Moment hierarchy for the spin-1/2 anisotropic XY model on the triangle-decorated Union Jack lattice, J = (1, 1, 1, 1, 1), η = −0.5

Spins 1/2 with Pauli matrices X, Y, Z sit on the infinite Union Jack lattice with an extra site joined to both ends of every bond. Its 2D cell has eight sites (A, B, C1, C2, D1 to D4), and A(1,0) is A shifted by (1,0) cells. Each cell's 18 bonds form five symmetry classes:
class 1, J₁ = 1: A–A(1,0), A–A(0,1) (original bonds, making a connected net)
class 2, J₂ = 1: A–C1, A–C1(−1,0), A–C2, A–C2(0,1) (making a connected net)
class 3, J₃ = 1: A–B, A–B(−1,0), A–B(0,1), A–B(−1,1) (original bonds, making a connected net)
class 4, J₄ = 1: A–D1, A–D2, A–D3, A–D4(−1,0) (making four-arm stars)
class 5, J₅ = 1: B–D1, B–D2(0,−1), B–D3(1,−1), B–D4 (making four-arm stars)
H = Σ J (XᵢXⱼ + η YᵢYⱼ) counts each bond once, with η = −0.5. Bound the ground-state energy per site, e.

Bounds and proved ranges are rounded outwards (lower ends down, upper ends up). Gaps and percentages come from the printed numbers.

Let x₁, x₂, x₃, x₄, x₅ be the means of ⟨XX⟩ over each class and y₁, y₂, y₃, y₄, y₅ those of ⟨YY⟩ over each class. Then e = 0.25 x₁ + 0.5 x₂ + 0.5 x₃ + 0.5 x₄ + 0.5 x₅ − 0.125 y₁ − 0.25 y₂ − 0.25 y₃ − 0.25 y₄ − 0.25 y₅. One bond splits into blocks with ZZ = −1 and 1, with levels −0.5, 0.5, −1.5, 1.5. Term by term, e ≥ −(9/4) × 1.5 = −3.3750.

Any state bounds e from above. These repeat a unit along the given cell vectors, perhaps with commuting or disjoint gates on top, so that interval arithmetic can evaluate them on the infinite lattice.
optimized unit | repeated by | e ≤
eight unentangled spins | (1,0) (0,1) | −1.125 + 10⁻⁶
eight spins with 18 commuting gates exp(−iθSᶻSᶻ), one a bond, in local axes | (1,0) (0,1) | −1.2581
one 16-site cluster | (1,1) (1,−1) | −1.2305
one 16-site cluster joined by three 4-site gates | (1,1) (1,−1) | −1.2729

The matrix ⟨P†Q⟩ over any list of operators is positive semidefinite in every state. A ground state averaged over symmetries keeps its energy, so entries can be equated under translations and 8 point operations, and many vanish or coincide by spin symmetries and time reversal. Optimizing over the remaining entries, or moments, is a semidefinite program, whose dual certificate is verified in interval arithmetic. Lists are centred on A, B, C1 and D1, with 1 included, and reach is the sum of an operator's sites' distances from the centre, in bonds. For example, with A, A(1,0), C1, B as sites 0 to 3, the matrix's real part includes
P \ Q | X₀ | X₁ | X₂ | iZ₀Y₂ | iZ₀Y₃
X₀ | 1 | x₁ | x₂ | y₂ | y₃
X₁ | x₁ | 1 | x₂ | 0 | 0
X₂ | x₂ | x₂ | 1 | −⟨Z₀Z₂⟩ | 0
iZ₀Y₂ | y₂ | 0 | −⟨Z₀Z₂⟩ | 1 | ⟨Y₂Y₃⟩
iZ₀Y₃ | y₃ | 0 | 0 | ⟨Y₂Y₃⟩ | 1

rung | operators added (how many at each centre) | moments | e ≥ | relative gap to −1.2729 | seconds
1 | X, Y, Z to reach 1 (51+27+9+9); H's own bond strings to reach 1 (32+16+4+4) | 81 | −1.6200 | 27% | 0.1
2 | X, Y, Z to reach 2 (195+147+87+63); H's own bond strings to reach 2 (64+32+6+6) | 586 | −1.5015 | 18% | 0.6
3 | other Pauli strings on bonds to reach 2 (224+112+21+21) | 1392 | −1.3185 | 3.6% | 2
4 | X, Y, Z to reach 4 (771+723+567+483); H's own bond strings to reach 3 (192+128+62+46) | 4030 | −1.3137 | 3.2% | 45

Starting from rung 3's −1.3185, each group of operators is either dropped or extended by one shell, and the extensions' gains were used to choose rung 4:
operators | e ≥ if dropped | next reach (how many) | moments | e ≥ if extended
X, Y, Z | −1.3703 | 3 (435+387+279+219) | 1920 | −1.3143
H's own bond strings | −1.3250 | 3 (192+128+62+46) | 2758 | −1.3185
other Pauli strings on bonds | −1.5015 | not run | – | –
Dropping other Pauli strings on bonds costs most, 0.183 or 401% of that rung's gap. Of the extensions that were run, that of X, Y, Z gains most, 0.0042 or 9.2% of that rung's gap.

Rung 4 raises the −3.3750 found by hand to −1.3137, with a separate certificate that isn't printed. So −1.3137 ≤ e ≤ −1.2729, which is 0.1479 to 0.1887 below the unentangled state's −1.125. Minimizing and maximizing a mean under rung 3 and e ≤ −1.2729 bounds it too.
symmetry-averaged mean | rung 4, uncertified | best trial state | proved range
x₁ | −0.075 | −0.029 | −0.472 to 0.280
x₂ | −0.241 | −0.144 | −0.531 to −0.022
x₃ | −0.087 | −0.051 | not run
x₄ | −0.222 | −0.135 | not run
x₅ | −0.311 | −0.272 | not run
y₁ | 0.723 | 0.845 | not run
y₂ | 0.792 | 0.900 | not run
y₃ | 0.714 | 0.798 | not run
y₄ | 0.784 | 0.873 | not run
y₅ | 0.806 | 0.865 | 0.521 to 0.967
XX on A–D4 (2 steps) | 0.064 | not run | −0.317 to 0.497
XX on A–D4(0,1) (2 steps) | 0.030 | not run | −0.473 to 0.528
XX on A–D4(0,−1) (3 steps) | −0.013 | not run | −0.606 to 0.583
XX on A–D4(1,0) (3 steps) | −0.008 | not run | not run
XX on A–D4(1,−1) (4 steps) | 0.008 | not run | not run

At other values of η, rung 3 and a state with commuting gates, its repeating unit and angles chosen afresh for each row, give these bounds, beside some of the rung's uncertified means:
η | e ≥ | e ≤ | relative gap | y₁ | y₂ | y₃ | y₄ | y₅ | XX on A–D4
−1.1 | −2.5491 | −2.5406 | 0.33% | 0.96 | 0.98 | 0.95 | 0.97 | 0.97 | 0.02
−0.9 | −2.1174 | −2.1039 | 0.64% | 0.94 | 0.96 | 0.93 | 0.95 | 0.96 | 0.02
−0.7 | −1.6993 | −1.6739 | 1.5% | 0.89 | 0.92 | 0.87 | 0.91 | 0.92 | 0.04
−0.3 | −1.0326 | −0.8966 | 15% | 0.43 | 0.53 | 0.45 | 0.54 | 0.60 | 0.27
−0.1 | −0.8329 | −0.7654 | 8.8% | 0.29 | 0.40 | 0.31 | 0.41 | 0.49 | 0.32
0.3 | −0.9241 | −0.8232 | 12% | −0.07 | −0.34 | −0.06 | −0.33 | −0.42 | 0.23